Sharing out the kinetic energy in He₃H₂⁷⁺ as a piece of the body-centred cubic lattice

Nuclei 1–5, of charges 2, 1, 2, 2, 1, are fixed at (0,0,0), (0,0,2), (1,1,1), (1,1,3) and (2,2,4), in units of 0.6/√3. An electron in ℝ³, at distances r₁, …, r₅ from them, has H = −½Δ − 2/r₁ − 1/r₂ − 2/r₃ − 2/r₄ − 1/r₅ in atomic units. How well do fragments of fewer than 5 nuclei bound its ground energy E from below?

Bounds are rounded outwards (lower ones down, upper ones up). Gaps, and the percentages of them closed, come from the printed bounds.

The point group is Cs, and no two sites are equivalent. The distances are
site | to 1 | to 2 | to 3 | to 4 | to 5
1 | 0 | 0.693 | 0.6 | 1.15 | 1.70
2 | 0.693 | 0 | 0.6 | 0.6 | 1.2
3 | 0.6 | 0.6 | 0 | 0.693 | 1.15
4 | 1.15 | 0.6 | 0.693 | 0 | 0.6
5 | 1.70 | 1.2 | 1.15 | 0.6 | 0

If H is an average of Hamiltonians with charges on fewer sites, E is at least the average of their ground energies, since H's ground state is a trial state for each of these fragments. Single atoms do best with charge 8 each and the weights 1/4, 1/8, 1/4, 1/4 and 1/8, which gives E ≥ −32. For more sites, a search with linear programs picks weights, and charges in steps of 0.5. Beyond pairs it skips some sets of sites, favouring the most spread out. Pairs are certified in spheroidal coordinates, larger fragments by Birman–Schwinger.

With nearest-neighbour pairs:
−½Δ − 4/r₁ − 4/r₃ (sites 0.6 apart) ≥ −16.22, weight 1/2
−½Δ − 4/r₂ − 4/r₄ (sites 0.6 apart) ≥ −16.22, weight 1/4
−½Δ − 4/r₄ − 4/r₅ (sites 0.6 apart) ≥ −16.22, weight 1/4
The charges add up: (1/2)(4) = 2 on {1}; (1/4)(4) = 1 on {2}; (1/2)(4) = 2 on {3}; (1/4)(4) + (1/4)(4) = 2 on {4}; (1/4)(4) = 1 on {5}. So E ≥ −(1/2)(16.22) − (1/4)(16.22) − (1/4)(16.22) ≥ −16.22.

With all pairs:
−½Δ − 4/r₁ − 4/r₄ (sites 1.15 apart) ≥ −12.00, weight 1/2
−½Δ − 4/r₂ − 4/r₃ (sites 0.6 apart) ≥ −16.22, weight 1/4
−½Δ − 4/r₃ − 4/r₅ (sites 1.15 apart) ≥ −12.00, weight 1/4
The charges add up: (1/2)(4) = 2 on {1}; (1/4)(4) = 1 on {2}; (1/4)(4) + (1/4)(4) = 2 on {3}; (1/2)(4) = 2 on {4}; (1/4)(4) = 1 on {5}. So E ≥ −(1/2)(12.00) − (1/4)(16.22) − (1/4)(12.00) ≥ −13.06.

With triples:
−½Δ − 3/r₁ − 2/r₂ − 3/r₄ (sites 0.693, 1.15, 0.6 apart) ≥ −11.63, weight 1/12
−½Δ − 3/r₁ − 2/r₃ − 3/r₄ (sites 0.6, 1.15, 0.693 apart) ≥ −11.63, weight 7/12
−½Δ − 2.5/r₂ − 2.5/r₃ − 3/r₅ (sites 0.6, 1.2, 1.15 apart) ≥ −10.62, weight 1/3
The charges add up: (1/12)(3) + (7/12)(3) = 2 on {1}; (1/12)(2) + (1/3)(2.5) = 1 on {2}; (7/12)(2) + (1/3)(2.5) = 2 on {3}; (1/12)(3) + (7/12)(3) = 2 on {4}; (1/3)(3) = 1 on {5}. So E ≥ −(1/12)(11.63) − (7/12)(11.63) − (1/3)(10.62) ≥ −11.30.

With quadruples:
−½Δ − 2/r₁ − 2.5/r₂ − 2/r₃ − 3.5/r₅ (sites 0.693, 0.6, 1.70, 0.6, 1.2, 1.15 apart) ≥ −13.05, weight 22/125
−½Δ − 3/r₁ − 2/r₂ − 3/r₄ (sites 0.693, 1.15, 0.6 apart) ≥ −11.63, weight 7/125
−½Δ − 2.5/r₁ − 2/r₃ − 2.5/r₄ − 0.5/r₅ (sites 0.6, 1.15, 1.70, 0.693, 1.15, 0.6 apart) ≥ −10.22, weight 38/125
−½Δ − 3/r₁ − 2/r₃ − 3/r₄ − 0.5/r₅ ≥ −12.10, weight 6/25
−½Δ − 2/r₂ − 2.5/r₃ − 1.5/r₄ − 0.5/r₅ (sites 0.6, 0.6, 1.2, 0.693, 1.15, 0.6 apart) ≥ −9.66, weight 24/125
−½Δ − 2/r₂ − 2.5/r₃ − 2/r₄ − 0.5/r₅ ≥ −10.66, weight 4/125
The charges add up: (22/125)(2) + (7/125)(3) + (38/125)(2.5) + (6/25)(3) = 2 on {1}; (22/125)(2.5) + (7/125)(2) + (24/125)(2) + (4/125)(2) = 1 on {2}; (22/125)(2) + (38/125)(2) + (6/25)(2) + (24/125)(2.5) + (4/125)(2.5) = 2 on {3}; (7/125)(3) + (38/125)(2.5) + (6/25)(3) + (24/125)(1.5) + (4/125)(2) = 2 on {4}; (22/125)(3.5) + (38/125)(0.5) + (6/25)(0.5) + (24/125)(0.5) + (4/125)(0.5) = 1 on {5}. So E ≥ −(22/125)(13.05) − (7/125)(11.63) − (38/125)(10.22) − (6/25)(12.10) − (24/125)(9.66) − (4/125)(10.66) ≥ −11.16.

All 5 nuclei together, with 10 Sturmian shells each, give −10.772 ≤ E ≤ −10.754 in 1.3 s. Gaps are measured from −10.754.
fragments | site sets tried | lower | gap/(−E) | previous gap closed | added time
atoms | 5 | −32 | 198% | – | –
nearest-neighbour pairs | 4 | −16.22 | 51% | 74% | 0.1 s
all pairs | 10 | −13.06 | 21% | 58% | 0.5 s
triples | 6 | −11.30 | 5.1% | 76% | 29 s
quadruples | 4 | −11.16 | 3.8% | 26% | 25 s

By weight, the chosen pairs are 1.01 apart, against 0.899 over all 10 pairs. Searching again without one pair takes −13.06 to −13.98 for {1,4}, −13.56 for {2,3} and −13.45 for {3,5}. The pair bound lets each fragment choose its own state, with these uncertified moments:
state | ⟨−½Δ⟩ | ⟨1/r⟩ at 1 | ⟨1/r⟩ at 2 | ⟨1/r⟩ at 3 | ⟨1/r⟩ at 4 | ⟨1/r⟩ at 5
{1,4}, charges 4, 4 | 7.00 | 2.37 | – | – | 2.37 | –
{2,3}, charges 4, 4 | 8.56 | – | 3.10 | 3.10 | – | –
{3,5}, charges 4, 4 | 7.00 | – | – | 2.37 | – | 2.37
all 5 | 3.9 | 1.65 | 1.94 | 2.37 | 1.84 | 0.990
On average they pay 7.39 of kinetic energy for 20.5 of attraction, where the real state pays 3.9 for 14.7.